Classical Heisenberg spins on the Shastry–Sutherland lattice, with J₁, J₂ and J₃

The infinite Shastry–Sutherland lattice has sites (1,−2), (−2,−1), (2,1), (−1,2), repeated with periods (6,0) and (0,6), with metric R² = x² + y². Each site has a classical unit vector S in three dimensions, and H = Σ J Sᵢ·Sⱼ, counting each pair once, with couplings labelled by symmetry class.

class | R² | example | pairs per site
1 | 8 | (4,−1) to (2,1) | 1/2
2 | 10 | (2,1) to (−1,2) | 2
3 | 20 | (−2,−1) to (2,1) | 1

Bound the ground-state energy per site, E₀, for (J₁, J₂, J₃) = (20, 17, 9), (6, 3, −5), (−12, 4, 7) and (−5, 4, 2).

Decimal bounds are rounded outwards (lower ones down, upper ones up). The field that saturates the spins is rounded up, and gaps come from the printed bounds.

The Luttinger–Tisza method relaxes |S| = 1 on every site to ⟨|S|²⟩ = 1 on average. The energy is then a quadratic form in Fourier modes, so E₀ ≥ min λ(k), where λ is the lowest eigenvalue of Λ = ½ Σ J e^(ik·r), summed over the separations r from one sublattice to another. Here k·r = ux + vy, and the sublattices are those of (2,1), (1,−2), (−1,2) and (−2,−1). The nonzero upper entries are
Λ₁₂ = Λ₃₄ = (1/2)J₂(e^(i(−u+3v)) + e^(i(−u−3v)))
Λ₁₃ = Λ₂₄ = (1/2)J₂(e^(i(3u+v)) + e^(i(−3u+v)))
Λ₁₄ = (1/2)J₁ e^(i(2u−2v)) + (1/2)J₃(e^(i(2u+4v)) + e^(i(−4u−2v)))
Λ₂₃ = (1/2)J₁ e^(i(−2u−2v)) + (1/2)J₃(e^(i(4u−2v)) + e^(i(−2u+4v)))

Symmetric points of the zone, with some exact eigenvalues, are:
k₁ = (0°, 0°): (−J₁ − 2J₃)/2 (×2), (J₁ − 4J₂ + 2J₃)/2, (J₁ + 4J₂ + 2J₃)/2
k₂ = (30°, 0°)
k₃ = (30°, 30°): (J₁ − 2J₃)/2 (×2), (2J₃ − J₁)/2 (×2)

For (20, 17, 9), in terms of each class's mean C = ⟨Sᵢ·Sⱼ⟩, the energy per site is E = 10C₁ + 34C₂ + 9C₃ ≥ −53. A squared sum of the spins a, b, c, … of a cluster is never negative, and averaging it over the cluster's symmetry images constrains these means. Brackets give the classes of its pairs. Elaborate squares can do better than simple ones, but are listed only where they match the best bound from λ.
On the triangle a (2,1), b (−1,2), c (1,4) [bc in class 1; ab, ac in 2], L₁ = ⟨|a + b + c|²⟩ = 3 + 2C₁ + 4C₂ ≥ 0.
On the square a (1,−2), b (−2,−1), c (2,1), d (−1,2) [ab, ac, bd, cd in 2; ad, bc in 3], ⟨|a + b + c + d|²⟩ = 4 + 8C₂ + 4C₃, so L₂ = 1 + 2C₂ + C₃ ≥ 0. So E + 23 = 4L₁ + 9L₂ + 2(1 + C₁) ≥ 0.
In floating point, λ = −19, −19.7231, −1 at the symmetric points. The least found is −21.0475, at k = (9.7°, 9.7°). A grid of N steps along each reciprocal period misses at most B(2π/N)²/8, where B sums bounds on Λ's second derivatives in those phases. With B = 50/3, the grids N = 8, 64, 8192 (refined only where needed, in interval arithmetic) have the least λ = −20.8644, −21.0441, −21.04748, and so prove E₀ ≥ −22.2, −21.065, −21.0475. The eigenvector there would need |S|² = (0.42, 1.58, 1.58, 0.42) on the sublattices.
Coplanar spins at azimuth k·r + φ on the site at r (one φ for each sublattice), with k = (18°, 0°), φ = (0°, −107.9°, 180°, 72.1°), all at polar angle 90° (as whenever none is given), have C = (−0.310676, −0.587079, 0.344661) and E ≤ −19.9654. Noncoplanar spins with k = (10°, 10°), φ = (0°, −121.5°, 121.5°, 0°) and polar angles (35.6°, 90°, 90°, 144.4°) have C = (−0.621385, −0.334049, −0.306784) and E ≤ −20.3325. So −21.0475 ≤ E₀ ≤ −20.3325. Relative to the size of the upper bound, the gaps were 161% (bonds), 13% (squares) and 3.5% (Luttinger–Tisza). The lower bound used only ⟨|S|²⟩ = 1, so it holds for every mode. The uniform mode has eigenvalue 53, so at magnetization M, E ≥ −21.0475 + 74.0475M², and a field h ≥ 148.10, which adds −hM, saturates the spins.

For (6, 3, −5), E = 3C₁ + 6C₂ − 5C₃ ≥ −14.
On a (1,−2), b (−4,1), c (2,1), d (−1,2), e (1,4) [de in 1; ac, bd, cd, ce in 2; ad in 3; ab, be in a further class 5, with R² = 34; ae, bc in a further class 6, with R² = 36], ⟨|b + c + 2d + e − a|²⟩ = 8 + 4C₁ + 8C₂ − 4C₃, so L₃ = 2 + C₁ + 2C₂ − C₃ ≥ 0. So E + 8 = 3L₃ + 2(1 − C₃) ≥ 0.
Here λ = −8, −4.2426, −8 at the symmetric points. The least found is −8, at k₁ and k₃.
Collinear spins with k = (0°, 0°), φ = (0°, 180°, 180°, 0°) have C = (1, −1, 1) and E = −8. So E₀ = −8. The gaps were 75% (bonds) and 0 (squares).

For (−12, 4, 7), E = −6C₁ + 8C₂ + 7C₃ ≥ −21. Better, E + 13 = 4L₂ + 6(1 − C₁) + 3(1 + C₃) ≥ 0.
Here λ = −7, −7.2111, −13 at the symmetric points. The least found is −13, at k₃.
Coplanar spins with k = (30°, 30°), φ = (0°, 0°, 120°, 0°) have C = (1, 0, −1) and E = −13. So E₀ = −13. The gaps were 62% (bonds) and 0 (squares).

For (−5, 4, 2), E = −(5/2)C₁ + 8C₂ + 2C₃ ≥ −25/2. Better, E + 17/2 = 2L₂ + (5/2)(1 − C₁) + 4(1 + C₂) ≥ 0.
Here λ = −17/2, −4.7170, −9/2 at the symmetric points. The least found is −17/2, at k₁.
Collinear spins with k = (0°, 0°), φ = (0°, 180°, 180°, 0°) have C = (1, −1, 1) and E = −17/2. So E₀ = −17/2. The gaps were 47% (bonds) and 0 (squares).